Consistent marginals for the spin-(½, 1) Heisenberg chain with a field along z

Each cell n ∈ ℤ has spins aₙ and bₙ of lengths ½ and 1 (ħ = 1), and

H = Σₙ [aₙ·bₙ + bₙ·aₙ₊₁ − aᶻₙ − bᶻₙ].

Bound the ground-state energy per cell, e, by requiring a cluster's density matrix to look translation invariant.

Gaps and percentages come from the printed, rounded numbers, unless stated otherwise.

On the consecutive sites b₁, a₂, b₂, a₃, b₃ (written b₁…b₃), sharing each term equally among its copies gives

K = (1/2) (a₂·b₂ + a₃·b₃ + b₁·a₂ + b₂·a₃) − (1/2) (aᶻ₂ + aᶻ₃) − (1/3) (bᶻ₁ + bᶻ₂ + bᶻ₃),

whose translates add up to H. The lowest sectors of K begin at −1.492 for total Sᶻ = 0 (26 states), −1.775 for 1 (22) and −2.0552 for 2 (13). So e ≥ −2.0552 (bounds are verified and rounded outwards). Averaged over translations, the true state has the same reduced density matrix (marginal) on b₁a₂b₂ and b₂a₃b₃, and minimizing ⟨K⟩ under that condition raises the bound to −1.9643. To see what matters, each row below requires one more operator to have the same mean on all its copies in the cluster. Each was picked for its gain and simplicity, from up to 13 tried at that step.

operator | copies' means in the previous optimal density matrix | e ≥ | part of the full gain so far | lost if only this row is dropped (from unrounded values)
bᶻₙ | 0.86, 0.76, 0.86 | −2.0486 | 7% | 91%
aₙ·bₙ | −0.63, −0.83 | −1.9854 | 77% | 3%
bₙ·aₙ₊₁ | −0.77, −0.61 | −1.9671 | 97% | 8%
{aₙ₊₁·bₙ, bₙ·bₙ₊₁} (anticommutator) | −1.350, −1.378 | −1.9667 | 97% | 1%
bᶻₙaᶻₙ₊₁(bᶻₙ₊₁)² | −0.310, −0.318 | −1.9661 | 98% | 0.7%

The multipliers of these conditions add terms that cancel between translates. Rounded, they give the certificate

K′ = 0.62 a₂·b₂ + 0.38 a₃·b₃ + 0.12 b₁·a₂ + 0.88 b₂·a₃ − 0.5 aᶻ₂ − 0.5 aᶻ₃ + 0.1 bᶻ₁ − 1.06 bᶻ₂ − 0.04 bᶻ₃ + 0.06 {a₂·b₁, b₁·b₂} − 0.06 {a₃·b₂, b₂·b₃} + 0.16 bᶻ₁aᶻ₂(bᶻ₂)² − 0.16 bᶻ₂aᶻ₃(bᶻ₃)².

The lowest sectors of K′ begin at −1.97044 for total Sᶻ = 0, −1.97085 for 1 and −1.965 for 2. So e ≥ −1.9709. The last row's −1.9661 uses the multipliers before rounding, and the full −1.9643 uses all the conditions, in separate certificates.

Matrix-product states of bond dimension χ give e ≤ −1.9475 (χ = 2), −1.9539 (χ = 4) and −1.9540 (χ = 8 to 32). The best product state found has −1.5000, so the correlation energy is about 0.4540. The table's three lower bounds impose no condition, equal means for the terms of H, and equal marginals. The gap from the third to −1.9540 is given relative to the correlation energy.

best cluster tried of each length | states | no condition | terms of H | marginals | gap | time
b₁a₂b₂ | 18 | −2.119 | −2.119 | −2.119 | 36% | 0.04 s
a₁…b₂ | 36 | −2.124 | −2.002 | −2.00001 | 10% | 0.06 s
b₁…b₃ | 108 | −2.0552 | −1.9671 | −1.9643 | 2.3% | 0.07 s
a₁…b₃ | 216 | −2.059 | −1.9633 | −1.9626 | 1.9% | 0.2 s
b₁…b₄ | 648 | −2.027 | −1.9574 | −1.9561 | 0.46% | 1 s

Hence −1.9561 ≤ e ≤ −1.9540. The lower bound comes from the marginals on b₁…b₄, by a separate certificate that is not printed. On b₁…b₄, operators outside H close 38% of the gap left at −1.9574.

uncertified mean | optimum on 5 spins | on 7 | trial state
aₙ·bₙ | −0.728 | −0.728 | −0.727
bₙ·aₙ₊₁ | −0.728 | −0.728 | −0.727
aᶻₙ | −0.274 | −0.288 | −0.292
bᶻₙ | 0.782 | 0.788 | 0.792
{aₙ₊₁·bₙ, bₙ·bₙ₊₁} | −1.369 | −1.334 | −1.321
bᶻₙaᶻₙ₊₁(bᶻₙ₊₁)² | −0.317 | −0.325 | −0.328

The optimum has entropy 0.72 bits on b₁…b₃ but 1.01 on b₁a₂b₂, a drop that no translation-invariant state can have. On b₁…b₄ the drop is 0.25 bits.

With coefficient g on O = aᶻₙ + bᶻₙ, equal marginals within a₁…b₃ and freshly optimized trial states with χ ≤ 16 give:

g | e ≥ | e ≤ | product state | gap | ⟨O⟩ at the optimum | in the trial state
−0.25 | −1.5876 | −1.5790 | −1.1250 | 1.9% | 0.500 | 0.500
−0.5 | −1.7126 | −1.7040 | −1.2500 | 1.9% | 0.500 | 0.500
−1 | −1.9626 | −1.9540 | −1.5000 | 1.9% | 0.500 | 0.500
−1.5 | −2.2126 | −2.2040 | −1.8125 | 2.2% | 0.500 | 0.500
−2 | −2.521 | −2.491 | −2.250 | 12% | 0.833 | 0.739